A wire network of nine cells at flux 1/3 per square

· · 1 2 ·
3 4 1 2 ·
5 6 7 8 9

Equal digits mark the unit squares of one cell, and thin wires follow the cells' outlines. With f = 1/3 flux quanta per square, bound the lowest eigenvalue λ of (−i d/ds − a)², where a is the vector potential along a wire and junctions are Kirchhoff. In a superconductor, λ sets the Little–Parks shift of Tc.

Bounds are rounded outwards (lower ones down, upper ones up). Percentages come from the printed bounds.

From the picture's lower left corner, the junctions are at A(3, 3), B(1, 2), C(2, 2), D(0, 1), E(1, 1), F(2, 1), G(3, 1), H(4, 1), I(1, 0), J(2, 0), K(3, 0), L(4, 0). A ring of length P whose flux is δ from an integer costs at least (2πδ/P)². Share out each wire's kinetic energy among rings:

cells enclosed | wires | P | flux | level | share | share×level ≥
1 | AC AG CF FG | 6 | 2/3 | π²/81 | 1/2 | 0.0609
2 | AG AH GH | 6 | 2/3 | π²/81 | 1/2 | 0.0609
3 | BD BE DE | 4 | 1/3 | π²/36 | 1/3 | 0.0913
4 | BC BE CF EF | 4 | 1/3 | π²/36 | 1/3 | 0.0913
5 | DE DI EI | 4 | 1/3 | π²/36 | 1/3 | 0.0913
6 | EF EI FJ IJ | 4 | 1/3 | π²/36 | 1/3 | 0.0913
7 | FG FJ GK JK | 4 | 1/3 | π²/36 | 1/3 | 0.0913
8 | GH GK HL KL | 4 | 1/3 | π²/36 | 1/3 | 0.0913
9 | HL HL′ | 4 | 1/3 | π²/36 | 1/3 | 0.0913
1, 2 | AC AH CF FG GH | 8 | 4/3 | π²/144 | 1/6 | 0.0114
1, 2, 4, 6, 7, 8 | AC AH BC BE EI HL IJ JK KL | 12 | 8/3 | π²/324 | 1/3 | 0.0101

No wire's shares may exceed 1 in all, and each wire collects share×level from every ring through it. The phase θ is for later.

wire | cells beside it | ℓ | θ = 2πf∫x dy | share used | cost per probability
AC | 1 | 2 | −4π/3 | 1 | 0.0609 + 0.0114 + 0.0101 = 0.0824
AG | 1, 2 | 2 | −4π | 1 | 0.0609 + 0.0609 = 0.1218
AH | 2 | 3 | −16π/3 | 1 | 0.0609 + 0.0114 + 0.0101 = 0.0824
BC | 4 | 1 | 0 | 2/3 | 0.0913 + 0.0101 = 0.1014
BD | 3 | 2 | 0 | 1/3 | 0.0913
BE | 3, 4 | 1 | −2π/3 | 1 | 0.0913 + 0.0913 + 0.0101 = 0.1927
CF | 1, 4 | 1 | −4π/3 | 1 | 0.0609 + 0.0913 + 0.0114 = 0.1636
DE | 3, 5 | 1 | 0 | 2/3 | 0.0913 + 0.0913 = 0.1826
DI | 5 | 2 | 0 | 1/3 | 0.0913
EF | 4, 6 | 1 | 0 | 2/3 | 0.0913 + 0.0913 = 0.1826
EI | 5, 6 | 1 | −2π/3 | 1 | 0.0913 + 0.0913 + 0.0101 = 0.1927
FG | 1, 7 | 1 | 0 | 1 | 0.0609 + 0.0913 + 0.0114 = 0.1636
FJ | 6, 7 | 1 | −4π/3 | 2/3 | 0.0913 + 0.0913 = 0.1826
GH | 2, 8 | 1 | 0 | 1 | 0.0609 + 0.0913 + 0.0114 = 0.1636
GK | 7, 8 | 1 | −2π | 2/3 | 0.0913 + 0.0913 = 0.1826
HL | 8, 9 | 1 | −8π/3 | 1 | 0.0913 + 0.0913 + 0.0101 = 0.1927
HL′ | 9 | 3 | −10π/3 | 1/3 | 0.0913
IJ | 6 | 1 | 0 | 2/3 | 0.0913 + 0.0101 = 0.1014
JK | 7 | 1 | 0 | 2/3 | 0.0913 + 0.0101 = 0.1014
KL | 8 | 1 | 0 | 2/3 | 0.0913 + 0.0101 = 0.1014

The cheapest wire bounds the whole, so λ ≥ 0.0824, set by AC and AH. From above, London's trial state has constant modulus. If its phase winds (1, 1, 0, 0, 0, 1, 0, 0, 0) times around the cells, its loop currents 2πj obey Kirchhoff's equations, with lengths as resistances and winding − flux as the source:

6j₁ − 2j₂ − j₄ − j₇ = 1 − 2/3
−2j₁ + 6j₂ − j₈ = 1 − 2/3
4j₃ − j₄ − j₅ = −1/3
−j₁ − j₃ + 4j₄ − j₆ = −1/3
−j₃ + 4j₅ − j₆ = −1/3
−j₄ − j₅ + 4j₆ − j₇ = 1 − 1/3
−j₁ − j₆ + 4j₇ − j₈ = −1/3
−j₂ − j₇ + 4j₈ − j₉ = −1/3
−j₈ + 4j₉ = −1/3

Thus j ≈ (0.048074, 0.052104, −0.124062, −0.075449, −0.087468, 0.107526, −0.073647, −0.116856, −0.112547), and Σj×(right side) ≈ 0.30175. Times 4π², over the total length 28, this gives λ ≤ 0.4255. The windings (1, 1, 0, 0, 1, 0, 0, 0, 0) give the next-lowest value, 0.4849.

Solving on each wire gives an exact count. The levels below k² number Σ⌊kℓ/π⌋ plus the negative pivots of the Hermitian matrix with diagonal Σ cot kℓ and off-diagonals −Σexp(iθ)/sin kℓ.

Here every kℓ is below π, so only the pivots count.

k | pivots, A to L | count
0.5059 | 1.30, 4.24, 2.16, 2.58, 4.49, 4.69, 3.56, 1.71, 3.07, 3.30, 2.45, 0.00035 | 0
0.506 | 1.30, 4.23, 2.16, 2.57, 4.49, 4.69, 3.56, 1.71, 3.07, 3.30, 2.45, −0.010 | 1

The count gives 0.25593 ≤ λ ≤ 0.25604. The rings reach 32% of that upper bound, and London's exceeds it by 66%.

The three methods at this and other fields:

flux f | rings' bound, best shares | λ | London's bound | windings
1/16 | 0.0234 | 0.0437 to 0.0438 | 0.0450 | (0, 0, 0, 0, 0, 0, 0, 0, 0)
1/8 | 0.0686 | 0.140 to 0.141 | 0.180 | (0, 0, 0, 0, 0, 0, 0, 0, 0)
3/16 | 0.101 | 0.218 to 0.219 | 0.254 | (1, 0, 0, 0, 0, 0, 0, 0, 0)
1/4 | 0.157 | 0.260 to 0.261 | 0.399 | (1, 1, 0, 0, 0, 0, 0, 0, 0)
1/3 | 0.0846 | 0.25593 to 0.25604 | 0.426 | (1, 1, 0, 0, 0, 1, 0, 0, 0)
3/8 | 0.0986 | 0.243 to 0.244 | 0.473 | (1, 1, 1, 0, 0, 1, 0, 0, 0)
1/2 | 0.126 | 0.203 to 0.204 | 0.426 | (1, 1, 0, 1, 1, 0, 1, 0, 1)